Blume–Emery–Griffiths model on the cubic lattice of linked octahedra, with J₁, J₂, K₁, h and D

The infinite cubic lattice of linked octahedra consists of the integer points (x, y, z) with exactly two coordinates divisible by 3, with metric R² = x² + y² + z². Each site has a spin S = 0 or ±1, and H = Σ J SᵢSⱼ + Σ K Sᵢ²Sⱼ² + Σ D Sᵢ² − Σ h Sᵢ, counting each pair once, with couplings labelled by symmetry class.

class | R² | example | pairs per site
1 | 1 | (1,0,0) to (2,0,0) | 1/2
2 | 2 | (1,0,0) to (0,1,0) | 2

Bound the ground-state energy per site, E₀, for (J₁, J₂, K₁, h, D) = (3, −1, 3, 1, 2), (3, 1, 2, 7, 2) and (10, 2, −4, 11, 3).

With spatial averages M = ⟨S⟩, Q = ⟨S²⟩, C = ⟨SᵢSⱼ⟩ and X = ⟨Sᵢ²Sⱼ²⟩, the energy per site is E = (1/2)J₁C₁ + 2J₂C₂ + (1/2)K₁X₁ − hM + DQ. An inequality that holds in every state of a small cluster can be averaged over all the cluster's symmetry images. That makes it a linear constraint on these moments in any configuration, periodic or not. Below, a, b, c, … are the values on a cluster's sites, in order, and brackets give the classes of their pairs. Each step adds a constraint that the last optimum violates, and minimizes E again. The steps were picked from a wider search, with the final certificate known.

For (3, −1, 3, 1, 2), E = −M + 2Q + (3/2)C₁ − 2C₂ + (3/2)X₁. Term by term, E ≥ −9/2 at the moments (M, Q, C₁, C₂, X₁) = (1, 0, −1, 1, 0).
On the site a (1,0,0), the integer N = a has ⟨N⟩ = M and ⟨N²⟩ = Q, so N(N−1) ≥ 0 gives L₁ = −M + Q ≥ 0. It was −1 at the last optimum; now linear programming gives E ≥ −7/2 at (0, 0, −1, 1, 0).
On (1,0,0), (2,0,0) [in class 1], (a+b)(a+b−1) ≥ 0 gives L₂ = −M + Q + C₁ ≥ 0. It was −1; now E ≥ −5/2 at (−1, 0, −1, 1, 0).
On (1,0,0), (0,1,0) [in class 2], (a−b)(a−b−1) ≥ 0 gives L₃ = Q − C₂ ≥ 0. It was −1; now E ≥ −3/2 at (0, 1, −1, 1, 0).
On the sites of L₂, ab + a²b² ≥ 0 in all 3² states, so L₄ = C₁ + X₁ ≥ 0. It was −1; now E ≥ −1 at (1, 1, 0, 1, 0).
On the sites of L₂, −a² − b² + a²b² ≥ −1 in all 3² states, so L₅ = 1 − 2Q + X₁ ≥ 0. It was −1; now E ≥ −1/2 at (1/2, 1/2, 0, 1/2, 0).
The certificate is E + 1/2 = L₂ + 2L₃ + (1/2)L₄ + (1/2)L₅ + (1/2)X₁, in which no term is negative. From above, a search of periodic cells suggests S = +1 where x + y + z ≡ 0 mod 2; otherwise S = 0 (12-site cell). Per cell SᵢSⱼ sums to 0 over 6 and 12 over 24 pairs, which matches the optimum, so E₀ = −1/2.
Relative to the ordering energy (a uniformly random configuration’s energy minus this one’s), 2 + 1/2 = 5/2, the gap went 160%, 120%, 80%, 40%, 20%, 0, and dropping one constraint reopens it to 20% (L₂), 60% (L₃), 20% (L₄) or 20% (L₅). For general couplings the multipliers are h on L₂, −2J₂ on L₃, (J₁ − 2h)/2 on L₄, (h − 2J₂ − D)/2 on L₅ and (2J₂ + K₁ + h + D − J₁)/2 on X₁. Varying h alone, the proof holds for 0 ≤ h ≤ 3/2.

For (3, 1, 2, 7, 2), E = −7M + 2Q + (3/2)C₁ + 2C₂ + X₁. With L₁ to L₅, E ≥ −6 at (1, 1, 0, −1, 1).
On the sites of L₃, (a+b−1)(a+b−2) ≥ 0 gives L₆ = 1 − 3M + Q + C₂ ≥ 0. It was −2; now E ≥ −5/2 at (1/2, 1/2, 0, 0, 0).
On the equilateral triangle a (1,0,0), b (0,1,0), c (0,0,1) [all pairs in class 2], (a+b+c−1)(a+b+c−2) ≥ 0 gives L₇ = 2 − 9M + 3Q + 6C₂ ≥ 0. It was −1; now E ≥ −7/3 at (2/3, 2/3, 0, 1/3, 1/3).
On the sites of L₂, (a+b−1)(a+b−2) ≥ 0 gives L₈ = 1 − 3M + Q + C₁ ≥ 0. It was −1/3; now E ≥ −13/6 at (1/2, 1/2, 0, 1/6, 0).
The certificate is E + 13/6 = (3/2)L₁ + L₂ + L₅ + (1/3)L₇ + (1/2)L₈. Take S = +1 at (0,0,−1), (0,−1,0), (2,0,0), (0,2,0), (0,0,1), (1,0,3); otherwise S = 0, with periods (3,3,0), (3,0,3), (0,3,3) (12-site cell). Per cell SᵢSⱼ sums to 0 over 6 and 4 over 24 pairs, which matches the optimum, so E₀ = −13/6.
Relative to the ordering energy, 16/9 + 13/6 = 71/18, the gap went 97%, 8.5%, 4.2%, 0, and dropping one constraint reopens it to 4.2% (L₅), 8.5% (L₇) or 4.2% (L₈). Dropping just L₁ or L₂ costs nothing. The simpler choice of S = +1 everywhere has moments (1, 1, 1, 1, 1), so the certificate's nonzero terms are L₂ = 1 and L₇ = 2, and it lies 1 + (1/3)·2 = 5/3 above the lower bound.

For (10, 2, −4, 11, 3), E = −11M + 3Q + 5C₁ + 4C₂ − 2X₁. With L₁ to L₈, E ≥ −22/3 at (1/2, 1, −1/2, −1/12, 1).
On the sites of L₂, −a − b + a² + b² + ab − a²b² ≥ 0 in all 3² states, so L₉ = −2M + 2Q + C₁ − X₁ ≥ 0. It was −1/2, but (0, 1, −1, −5/6, 1) still reaches −22/3.
On the sites of L₇, ab + ac + bc ≥ −1 in all 3³ states, so L₁₀ = 1 + 3C₂ ≥ 0. It was −3/2; now E ≥ −17/3 at (1/3, 1, −1/3, −1/3, 1).
The certificate is E + 17/3 = 3L₅ + (1/9)L₇ + 5L₉ + (10/9)L₁₀ + (4/3)(1 − Q). Take S = −1 at (0,0,−1), (0,2,0), (0,0,1), (0,1,3); otherwise S = +1, with periods (3,3,0), (3,0,3), (0,3,3) (12-site cell). Per cell SᵢSⱼ sums to −2 over 6 and −8 over 24 pairs, which matches the optimum, so E₀ = −17/3.
Relative to the ordering energy, 10/9 + 17/3 = 61/9, the gap went 25%, 25%, 0, and dropping one constraint reopens it to 15% (L₅), 3.3% (L₇), 25% (L₉) or 25% (L₁₀). As C₁ = −1/3 + L₅ − (2/9)L₇ + L₉ + (4/9)L₁₀ − (2/3)(1 − Q), any configuration within ε of E₀ has −1/3 − 2ε ≤ C₁ ≤ −1/3 + (2/5)ε.

The searches whose results were kept took 0.1 s.